Free energy of a mixed-spin Heisenberg cluster of four sites

Quantum spins a, b, c of size 5/2 and d of size 2 have H = ΣJ S·S′ = 2 (a·d + b·d) + c·d. With ħ and Boltzmann's constant 1, bound F = −T ln Z at T = 5.

Bounds are rounded outwards (lower ones down, upper ones up), and the gaps between them come from the printed numbers.

There are 6³ × 5 = 1080 states. With X = S(S + 1) = 35/4 and 6, the means mₙ of Hⁿ over them are m₁ = 0, m₂ = ΣJ²XX′/3 = (2×4×6×(35/4) + 6×(35/4))/3 = 315/2 and, with no triangles, m₃ = −ΣJ³XX′/6 = −(2×8×6×(35/4) + 6×(35/4))/6 = −595/4. Exact integer traces give the next ones as 466949/8, −8420125/48, 921402909/32, −32212341805/192.

Adding angular momenta, 2 d·(a + b) ≥ −24 and c·d ≥ −7, so H ≥ −31. Parallel spins give the ceiling 25.

Z/1080 is the mean over the spectrum of φ(x) = exp(−(1/5)x), whose derivatives alternate in sign. A Gauss, Radau or Lobatto rule replaces the spectrum by a few weighted nodes with the same first K moments. It fixes none, one or both of those two ends as nodes, and the others are the roots of an orthogonal polynomial. By Hermite's remainder it overestimates Z if it has a node at −31, and otherwise underestimates it.
K = 2: Radau gives (315/2237) φ(−31) + 0.8592 φ(315/62) ≈ 69.39 + 0.31, so F ≥ −56.145.
   Radau gives (250/313) φ(−63/10) + (63/313) φ(25) ≈ 2.8158 + 0.0014, so F ≤ −40.102.
K = 3: Lobatto gives (85/1129) φ(−31) + 0.7906 φ(−49/38) + (134/999) φ(25) ≈ 37.10 + 1.02 + 0.0009, so F ≥ −53.128.
   Gauss, from the roots of 18x² + 17x − 2835, gives 0.48120 φ(−13.031) + 0.5188 φ(12.09) ≈ 6.519 + 0.046, so F ≤ −44.332.
K = 4: Radau, from the roots of 34840x² − 263118x − 3983315, gives 0.039942 φ(−31) + 0.58528 φ(−7.5637) + 0.37478 φ(15.116) ≈ 19.68 + 2.66 + 0.02, so F ≥ −50.460.
   Radau, from the roots of 4420x² + 51920x − 395353, gives 0.308980 φ(−17.0062) + 0.60895 φ(5.260) + 0.082070 φ(25) ≈ 9.270 + 0.213 + 0.001, so F ≤ −46.171.
K = 5: Lobatto, from the roots of x² + 3.254x − 100.4, gives 0.025005 φ(−31) + 0.42222 φ(−11.778) + 0.4899 φ(8.524) + 0.06288 φ(25) ≈ 12.321 + 4.452 + 0.089 + 0.0004, so F ≥ −49.050.
   Gauss, from the roots of x³ + 2.8983x² − 367.86x − 307.73, gives 0.19003 φ(−20.285) + 0.57225 φ(−0.8326) + 0.23772 φ(18.22) ≈ 10.984 + 0.676 + 0.006, so F ≤ −47.206.
K = 6: Radau, from the roots of x³ − 7.08985x² − 292.425x + 834.232, gives 0.016146 φ(−31) + 0.28837 φ(−15.406) + 0.5170 φ(2.741) + 0.1785 φ(19.75) ≈ 7.956 + 6.282 + 0.299 + 0.003, so F ≥ −48.309.
   Radau, from the roots of x³ + 15.606016x² − 218.58415x − 1444.3886, gives 0.12605479 φ(−22.472632) + 0.48107 φ(−5.288) + 0.34605 φ(12.155) + 0.046823 φ(25) ≈ 11.2852 + 1.3852 + 0.0304 + 0.0003, so F ≤ −47.632.

Twenty traces took 0.4 s. Gaps are relative to −T ln 1080 − F, which is 13.0 at the last row's midpoint, and some odd K are skipped.
K | F ≥ | F ≤ | gap
6 | −48.309 | −47.632 | 5.2%
7 | −48.034 | −47.810 | 1.7%
8 | −47.937 | −47.871 | 0.51%
9 | −47.906 | −47.888 | 0.14%
10 | −47.8985 | −47.8942 | 0.033%
12 | −47.89571 | −47.89553 | 0.0014%
14 | −47.8956059 | −47.8955998 | 4.7×10⁻⁵%
For the lower bound at K = 6, the bond-by-bond floor −35 gives −48.622, and the floor −28.57 from a certified diagonalization gives −48.138.

Lieb's coherent-state bounds put Z/1080 between those of classical spins of lengths S and S + 1. On this tree they are products of sinh(u)/u over bonds, where u is |J|/T times the two lengths. The shorter spins have u = 2 (×2), 1 and the longer ones 21/5 (×2), 21/10, so −58.89 ≤ F ≤ −41.68.

The susceptibility has χT = tr M²e^(−H/T)/Z, with M = ΣSᶻ. The same rules bound that trace, on the spectrum weighted by M², and it is divided by the opposite bound on Z. The mean of M² over all states is ΣX/3 = 43/4, that of M²H is (2/9)ΣJXX′ = 175/3, and higher powers of H give 157325/72, 953449/48, 778975729/864, 4665424855/576. With K = 12:
T | F ≥ | F ≤ | χT ≥ | χT ≤
20 | −143.611 | −143.610 | 8.529 | 8.530
10 | −77.354 | −77.353 | 7.673 | 7.674
5 | −47.896 | −47.895 | 8.066 | 8.067
5/2 | −36.29 | −36.25 | 9.64 | 9.90
5/4 | −32.33 | −31.72 | 7.15 | 17.44